Ground-state bootstrap of a Kerr oscillator and one linear mode

Bosonic modes a and b have, with no cut-off on the number of quanta,
  H = a†²a² − 3a†a + 4b†b + 0.5(a†b + b†a).
Bound its lowest eigenvalue E₀ on both sides.

Bounds, including derived ones, are rounded outwards (lower ones down, upper ones up). Widths, growth factors and percentages come from the printed numbers.

H conserves a†a + b†b. Means are taken in a ground state, averaged over all phase rotations that fix H and complex conjugation, so they are real. The equations of motion are
  [a, H] = 2a†a² − 3a + 0.5b
  [b, H] = 0.5a + 4b
Stationarity, ⟨[O, H]⟩ = 0, gives
  O = a†b: −2⟨a†b†a²⟩ + 0.5⟨a†a⟩ + 7⟨b†a⟩ − 0.5⟨b†b⟩ = 0
No operator lowers the ground energy, so ⟨O†[H, O]⟩ ≥ 0:
  O = a: −2⟨a†²a²⟩ + 3⟨a†a⟩ − 0.5⟨b†a⟩ ≥ 0
  O = a†: 2⟨a†²a²⟩ + ⟨a†a⟩ + 0.5⟨b†a⟩ − 3 ≥ 0
  O = b: −0.5⟨b†a⟩ − 4⟨b†b⟩ ≥ 0
  O = b†: 0.5⟨b†a⟩ + 4⟨b†b⟩ + 4 ≥ 0
  O = a†a: −0.5⟨b†a⟩ ≥ 0
  O = a†b: 2⟨a†²b†a²b⟩ − 0.5⟨a†b†a²⟩ − 3⟨a†b†ab⟩ + 0.5⟨b†²ab⟩ − 0.5⟨b†a⟩ − 7⟨b†b⟩ ≥ 0

A product of two consecutive integers is nonnegative, so it may be subtracted:
  H − 0.468(a†a − 1)(a†a − 2) − 0.532(a†a − 2)(a†a − 3) = 0.064a†a + 0.5(a†b + b†a) + 4b†b − 4.128
This equals −4.128 + v†Gv, where the positive pivots of G's Gaussian elimination show that it is a sum of squares:
  v = (b, a), G = [4, 0.5; 0.5, 0.064], pivots ≈ 4.0, 0.0015
So E₀ ≥ −4.128. With squares only, the optimum has ⟨(a†a − 2)(a†a − 3)⟩ = −0.030, which no whole number of quanta allows. Imposing (a†a − 1)(a†a − 2) ≥ 0 and (a†a − 2)(a†a − 3) ≥ 0, chosen near the mean number of quanta that diagonalization gives, closes 3.6% of its distance from the best upper bound found below.

By themselves, squares O†O with O above weight 2 add nothing, since their leading terms can't cancel. They count in the rows that impose both ⟨O†O⟩ ≥ 0 and ⟨O†[H, O]⟩ ≥ 0, which do not use the products. The weights are 1 for a and 2 for b. The table has the least and greatest ⟨H⟩ that the constraints allow, for all O up to a weight, from exactly checked semidefinite duals. The width between them is relative to 1.75, the best upper bound's gain over the best coherent state, whose energy is about −2.345.

constraints | free moments | lower | upper | width | seconds
squares only | 4 | −4.12598 | none | — | 0.03
squares and such products | 4 | −4.12501 | none | — | 0.03
both, weight 2 | 5 | −4.12598 | −1.17 | 1.7 | 0.07
both, weight 3 | 9 | −4.1009 | −3.80 | 0.17 | 0.1
both, weight 4 | 14 | −4.09886237 | −4.09886236 | 5.7×10⁻⁹ | 0.2

A trial state with 30 oscillator states a mode gives E₀ ≤ −4.09886236. With constraints left out at weight 3, each bound's distance from the opposite end of the best interval, [−4.09886237, −4.09886236], grows by the factor in brackets:

restriction | lower | upper
O above weight 2 only annihilates | −4.126 (×13) | −1.17 (×9.8)
O above weight 2 has at most one creation operator | −4.1009 (×1.0) | −1.17 (×9.8)
no O above weight 2 mixes modes | −4.122 (×11) | −3.80 (×1.0)
⟨O†[H, O]⟩ ≥ 0 only to weight 2, stationarity kept | −4.122 (×11) | −1.17 (×9.8)
⟨O†O⟩ only to weight 2 | −4.125 (×13) | −3.80 (×1.0)

With ⟨H⟩ at most the trial state's energy, the constraints bound other means, beside uncertified values.

mean of | certified at weight 3 | an optimum with squares only
a†a | [1.980, 2.070] | 2.03
b†b | [0.0193, 0.0217] | 0.032
a†²a² | [1.96, 2.24] | 2.09
a†b + b†a | [−0.424, −0.391] | −0.51
a†b†ab | [0.0191, 0.0235] | not fixed

The best coherent state, rounded to a = 1.2 and b = −0.2, gives E₀ ≤ −2.326. On the Fock states |1, 1⟩, |2, 0⟩,
  H = [1, 0.5√2; 0.5√2, −4],
and the vector (−0.14, 1) gives E₀ ≤ −4.09806. The ratio ⟨a†²a²⟩/⟨a†a⟩² is in [0.45, 0.58], so the number distribution is narrower than Poisson's. The covariance of a†a and b†b is negative, in [−0.026, −0.014].